Free energy of dense polymers with rings on the square lattice

Each edge of the infinite square lattice is empty (0) or carries a bond (1). A vertex has Boltzmann weight 2 with one bond; 1 with two bonds in line or two bonds at a right angle; and is otherwise forbidden. Bound κ = lim Z^(1/N), where Z sums these weights on a rectangle of N vertices, with the outgoing edges free. The free energy per vertex is −kT ln κ.

Bounds are rounded outwards (lower ones down, upper ones up). Gaps and percentages come from the printed numbers.

Let λₙ and μₙ be the growth factors of Z per row on an open strip and on a cylinder, with rows of n vertices. Building Z column by column instead uses a matrix S that is symmetric, because the weights are mirror symmetric. Rayleigh's principle for S, with half of a strip as trial vector, gives κ^(n−m) ≥ λₙ/λₘ for even m < n, and tr Sⁿ gives κⁿ ≤ μₙ for even n (Calkin–Wilf).

Each growth factor is the top eigenvalue of a transfer matrix T, in which a row stands for the n edges that lead to the next. Rows equivalent under spatial symmetry form one class. Entry (i, j) sums the weights of all rows of class j that can follow one of class i. Rows that are forbidden, or that nothing can follow, are left out.

With no vertices a row is one free edge, so λ₀ = 2.
Strip of 1, on 0, 1: T = [5 4; 4 1], so λ₁ = 3 + 2√5 ≈ 7.4721.
Strip of 2, on 00, 01, 11: T = [13 18 10; 9 12 3; 10 6 1] has the characteristic factor x³ − 26x² − 99x + 360, so λ₂ ≈ 28.987.
Cylinder of 2, joined both ways round, on 00, 01, 11: T = [9 8 6; 4 6 2; 6 4 1] has the characteristic factor x³ − 16x² − 7x + 74, so μ₂ ≈ 16.150.
Strip of 3, on 000, 001, 010, 011, 101, 111: T = [33 50 20 46 13 24; 25 19 23 31 2 7; 20 46 4 12 24 9; 23 31 6 11 7 3; 13 4 24 14 0 2; 24 14 9 6 2 1] maps (26, 16, 16, 13, 9, 10) to (2933, 1813, 1782, 1426, 988, 1098), so 1426/13 ≤ λ₃ ≤ 1813/16. Numerically, λ₃ ≈ 111.95.
Cylinder of 3, on 000, 001, 011, 111: T = [13 36 27 14; 12 22 18 5; 9 18 10 2; 14 15 6 1] maps (6, 4, 3, 3) to (345, 229, 162, 165), so 162/3 ≤ μ₃ ≤ 345/6. Numerically, μ₃ ≈ 56.459.
Strip of 4, on 0000, 0001, 0010, 0011, 0101, 0110, 0111, 1001, 1011, 1111: T = [85 122 112 126 56 53 110 53 70 58; 61 67 91 54 39 55 74 14 17 17; 56 91 65 73 59 14 35 35 64 21; 63 54 73 64 22 21 28 11 19 7; 28 39 59 22 58 14 25 6 17 6; 53 110 28 42 28 4 12 58 42 9; 55 74 35 28 25 6 11 17 13 3; 53 28 70 22 12 58 34 4 4 5; 35 17 64 19 17 21 13 2 5 2; 58 34 42 14 12 9 6 5 4 1] maps (45, 28, 27, 22, 15, 22, 17, 18, 12, 13) to (19461, 11996, 11888, 9511, 6422, 9522, 7303, 7762, 5257, 5635), so 6422/15 ≤ λ₄ ≤ 11888/27. Numerically, λ₄ ≈ 432.85.
Cylinder of 4, on 0000, 0001, 0011, 0101, 0111, 1111: T = [49 112 132 16 88 34; 28 78 64 22 51 12; 33 64 56 8 28 5; 8 44 16 34 24 4; 22 51 28 12 14 2; 34 48 20 8 8 1] maps (49, 29, 24, 13, 16, 17) to (11011, 6476, 5454, 2946, 3643, 3787), so 3787/17 ≤ μ₄ ≤ 3643/16. Numerically, μ₄ ≈ 225.16.

Each eigenvalue lies between a Rayleigh quotient and the largest ratio (Tv)ᵢ/vᵢ of a positive vector (Collatz–Wielandt), and what follows uses those enclosures unrounded, or the exact values. The table skips some odd n, takes the best m, and gives the least gap so far in ln κ over the estimated entropy, Δ ≈ 0.899 per vertex.
n | m | κ ≥ | κ ≤ | gap/Δ | time
1 | 0 | 3.7360 | – | – | <0.01 s
2 | 0 | 3.8070 | 4.0187 | 6.0% | <0.01 s
3 | 2 | 3.8622 | – | 4.4% | <0.01 s
4 | 2 | 3.8642 | 3.8737 | 0.27% | <0.01 s
5 | 4 | 3.8657 | – | 0.23% | <0.01 s
6 | 4 | 3.86584 | 3.86657 | 0.021% | <0.01 s
8 | 6 | 3.865890 | 3.865967 | 0.0022% | <0.01 s
10 | 8 | 3.8658922 | 3.8659014 | 0.00026% | 0.01 s
12 | 10 | 3.8658922 | 3.8658935 | 3.7×10⁻⁵% | 0.04 s
14 | 12 | 3.86589226 | 3.86589244 | 5.2×10⁻⁶% | 0.2 s
16 | 14 | 3.865892265 | 3.865892289 | 6.9×10⁻⁷% | 0.7 s

Parity matters here: λ₂/λ₁ = 3.879 exceeds κ and μ₃^(1/3) = 3.836 is below κ. In ln κ, the row n = 4 lies 0.049% of Δ below the best lower bound and 0.22% above the best upper one, whereas the naive λ₄^(1/4) = 4.561 lies 18% above the upper.

Altogether 1.3521925130 ≤ ln κ ≤ 1.3521925194. Averaging each vertex weight independently, like Pauling, gives κ ≈ 4 × 14/16 = 3.5000, whose logarithm lies 11% of Δ below the lower bound.